Casimir bounds for Cu₈ as an 8-site fragment of the face-centred cubic lattice

All 8 sites are Cu²⁺ (s = 1/2). H = Σ J Sᵢ·Sⱼ over 13 bonds (model values, cm⁻¹):
J = 100 on 1–4, 2–4, 2–5, 2–6, 3–4, 3–5, 3–7, 4–5, 4–6, 4–7, 5–6, 5–7, 6–8
Bound E₀, the lowest of its 256 energies, by splitting H into solvable pieces.

Bounds are rounded outwards (lower ones down, upper ones up). Gaps, the slack and its shares come from the printed numbers.

If H is a sum of pieces, E₀ is at least the sum of their lowest eigenvalues. S(A) sums the spins on the sites A, so S(A)² = Σ s(s+1) + 2Σ Sᵢ·Sⱼ. Two such spins of sizes a and b, coupled to c (written a ⊗ b → c), have S(A)·S(B) = [c(c+1) − a(a+1) − b(b+1)]/2. Images are under (3 7).

Minimizing each bond, E₀ ≥ −13×100×(1/2)×(1/2 + 1) = −975. That would need S₄·S(1,2,3,5,6,7) = −6×0.75 = −4.5, below its minimum −2.

A star is a site with some of its neighbours. A linear program shares the couplings among stars:
  100 S₄·S(1,2,3,7) ≥ −100×(1/2)×(2 + 1) = −150
  50 S₅·S(2,3,4,6) ≥ −50×(1/2)×(2 + 1) = −75; likewise S₅·S(2,4,6,7)
  100 S₆·S(2,4,8) ≥ −100×(1/2)×(3/2 + 1) = −125
  50 S₃·S(5,7) ≥ −50×(1/2)×(1 + 1) = −50; likewise S₇·S(3,5)
Pairs in several pieces get their full J: 2×50 = 100 on 2–5, 3–5, 3–7, 4–5, 5–6 (and pairs equivalent by symmetry). So E₀ ≥ −150 − 2×75 − 125 − 2×50 = −525. No weights do better: ⟨Sᵢ·Sⱼ⟩ = −0.75 on 1–4, 2–5, 3–7, 6–8; −0.25 on 2–4, 2–6, 3–4, 3–5, 4–5, 4–6, 4–7, 5–6, 5–7 obeys all such inequalities at this energy. But it makes S(2,4,5)² = 2.25 + 2×(−2×0.25 − 0.75) = −0.25, below its minimum 0.75.

Adding triangles and tetrahedra:
  100 S₄·S(1,3,6,7) ≥ −100×(1/2)×(2 + 1) = −150
  100 S₆·S(2,5,8) ≥ −100×(1/2)×(3/2 + 1) = −125
  50 S(2,4,5)² ≥ 50×(1/2)×(3/2) = 37.5
  50 S(3,5,7)² ≥ 50×(1/2)×(3/2) = 37.5
Subtract the squares' s(s+1) terms, 300×0.75 = 225. So E₀ ≥ −150 − 125 + 37.5 + 37.5 − 225 = −425. Bicliques such as S(4,5)·S(2,3,6,7) gain nothing.

S(A)², S(B)² and S(A)·S(B) commute, so mixed pieces are solvable too, bonded or not:
  66.6 S₄·S(1,2,3,5,7) + 6.7 S(1,2,3,5,7)² is least at 1/2 ⊗ 3/2 → 1: 66.6×(−1.25) + 6.7×3.75 = −58.125
  −13.4 S₁·S(2,3,5,7) + 3.3 S(2,3,5,7)² is least at 1/2 ⊗ 1 → 3/2: −13.4×0.5 + 3.3×2 = −0.1
  100 S₆·S(2,4,5,8) + 12.5 S(2,4,5,8)² is least at 1/2 ⊗ 2 → 3/2: 100×(−1.5) + 12.5×6 = −75
  33.4 S₄·S(1,3,7) + 4.6 S(1,3,7)² is least at 1/2 ⊗ 3/2 → 1: 33.4×(−1.25) + 4.6×3.75 = −24.5
  46.6 S₅·S(2,3,7) + 7.6 S(2,3,7)² is least at 1/2 ⊗ 3/2 → 1: 46.6×(−1.25) + 7.6×3.75 = −29.75
  −25 S₈·S(2,4,5) + 4.2 S(2,4,5)² is least at 1/2 ⊗ 1/2 → 1: −25×0.25 + 4.2×0.75 = −3.1
  −9.2 S₁·S(3,7) + 2.3 S(3,7)² is least at 1/2 ⊗ 1 → 3/2: −9.2×0.5 + 2.3×2 = 0
  −35.2 S₂·S(3,7) + 8.8 S(3,7)² is least at 1/2 ⊗ 1 → 3/2: −35.2×0.5 + 8.8×2 = 0
  16.7 S(3,5,7)² ≥ 16.7×(1/2)×(3/2) = 12.525
Pairs in several pieces get their full J: 13.4 − 13.4 = 0 on 1–2, 1–5; 13.4 + 9.2 − 9.2 − 13.4 = 0 on 1–3; 66.6 + 33.4 = 100 on 1–4, 3–4; 15.2 + 13.4 + 6.6 − 35.2 = 0 on 2–3; 66.6 + 25 + 8.4 = 100 on 2–4, 4–5; 46.6 + 25 + 13.4 + 8.4 + 6.6 = 100 on 2–5; 25 − 25 = 0 on 2–8, 4–8, 5–8; 46.6 + 33.4 + 13.4 + 6.6 = 100 on 3–5; 33.4 + 17.6 + 15.2 + 13.4 + 9.2 + 6.6 + 4.6 = 100 on 3–7. Subtract the squares' s(s+1) terms, 218.2×0.75 = 163.65. So E₀ ≥ −58.125 − 0.1 − 75 − 24.5 − 29.75 − 3.1 + 12.525 − 163.65 = −341.7.

Any state's mean energy bounds E₀ from above. A collinear state with 4, 5, 8 down frustrates 2–6, 3–7, 4–5 and gives −10×25 + 3×25 = −175. In a coupled state Sᵢ acts as gᵢS(A) (projection theorem), with g = 1 at first. Joining A to B adds the energy K times the product S(A)·S(B), where K = Σ J gᵢgⱼ over the bonds between them:
  S₁ with S₄, 1/2 ⊗ 1/2 → 0: product (0 − 0.75 − 0.75)/2 = −0.75, K = 100, energy −75.
  S₆ with S₈, 1/2 ⊗ 1/2 → 0: product (0 − 0.75 − 0.75)/2 = −0.75, K = 100, energy −75.
  S₂ with S₅, 1/2 ⊗ 1/2 → 0: product (0 − 0.75 − 0.75)/2 = −0.75, K = 100, energy −75.
  S₃ with S₇, 1/2 ⊗ 1/2 → 0: product (0 − 0.75 − 0.75)/2 = −0.75, K = 100, energy −75.
So E₀ ≤ −4×75 = −300, with S = 0.

method | certified E₀ | relative gap to −313.58
13 bonds | ≥ −975.00 | 211%
+ 106 stars | ≥ −525.00 | 67%
+ 10 triangles and tetrahedra | ≥ −425.00 | 36%
+ 15 bicliques | ≥ −425.00 | 36%
9 pieces as above | ≥ −341.70 | 9.0%
best mixed pieces found (0.1 s) | ≥ −337.51 | 7.6%
SDP, ⟨O†O⟩ ≥ 0 for O linear in the spins (22 moments, <0.1 s) | ≥ −525.01 | 67%
SDP, O quadratic (157 moments, 0.1 s) | ≥ −317.53 | 1.3%
collinear | ≤ −175.00 | 44%
coupled | ≤ −300.00 | 4.3%
diagonalization (blocks ≤ 28, <0.1 s) | −313.59 to −313.58 | 0

Uncertified ⟨Sᵢ·Sⱼ⟩, averaged over images, in the ground state (coupled state in brackets): −0.418 (−0.750) on 1–4, −0.305 (0.000) on 2–4, −0.348 (−0.750) on 2–5, −0.010 (0.000) on 2–6, −0.344 (0.000) on 3–4, −0.424 (0.000) on 3–5, 0.250 (−0.750) on 3–7, 0.210 (0.000) on 4–5, −0.143 (0.000) on 4–6, −0.149 (0.000) on 5–6, −0.686 (−0.750) on 6–8. The last split's slack, −313.58 + 341.7 = 28.12, divides among its pieces by how far their means in that state (from unrounded correlations) exceed their minima:
piece | mean | minimum | share with images
100 S₆·S(2,4,5,8) + 12.5 S(2,4,5,8)² | −66.5 | −75 | 30%
16.7 S(3,5,7)² | 17.6 | 12.525 | 18%
33.4 S₄·S(1,3,7) + 4.6 S(1,3,7)² | −20.4 | −24.5 | 15%
66.6 S₄·S(1,2,3,5,7) + 6.7 S(1,2,3,5,7)² | −54.8 | −58.125 | 12%
−25 S₈·S(2,4,5) + 4.2 S(2,4,5)² | −0.3 | −3.1 | 10%
46.6 S₅·S(2,3,7) + 7.6 S(2,3,7)² | −27.9 | −29.75 | 7%
−35.2 S₂·S(3,7) + 8.8 S(3,7)² | 1.5 | 0 | 5%
−9.2 S₁·S(3,7) + 2.3 S(3,7)² | 0.78 | 0 | 3%
−13.4 S₁·S(2,3,5,7) + 3.3 S(2,3,5,7)² | 0.10 | −0.1 | 1%
Rounding makes the shares total 101%.

Diagonalization finds S = 1 for the ground state, not the coupled state's 0. It puts other total spins, led by 0, above −311.61, so at least 1.97 cm⁻¹ higher.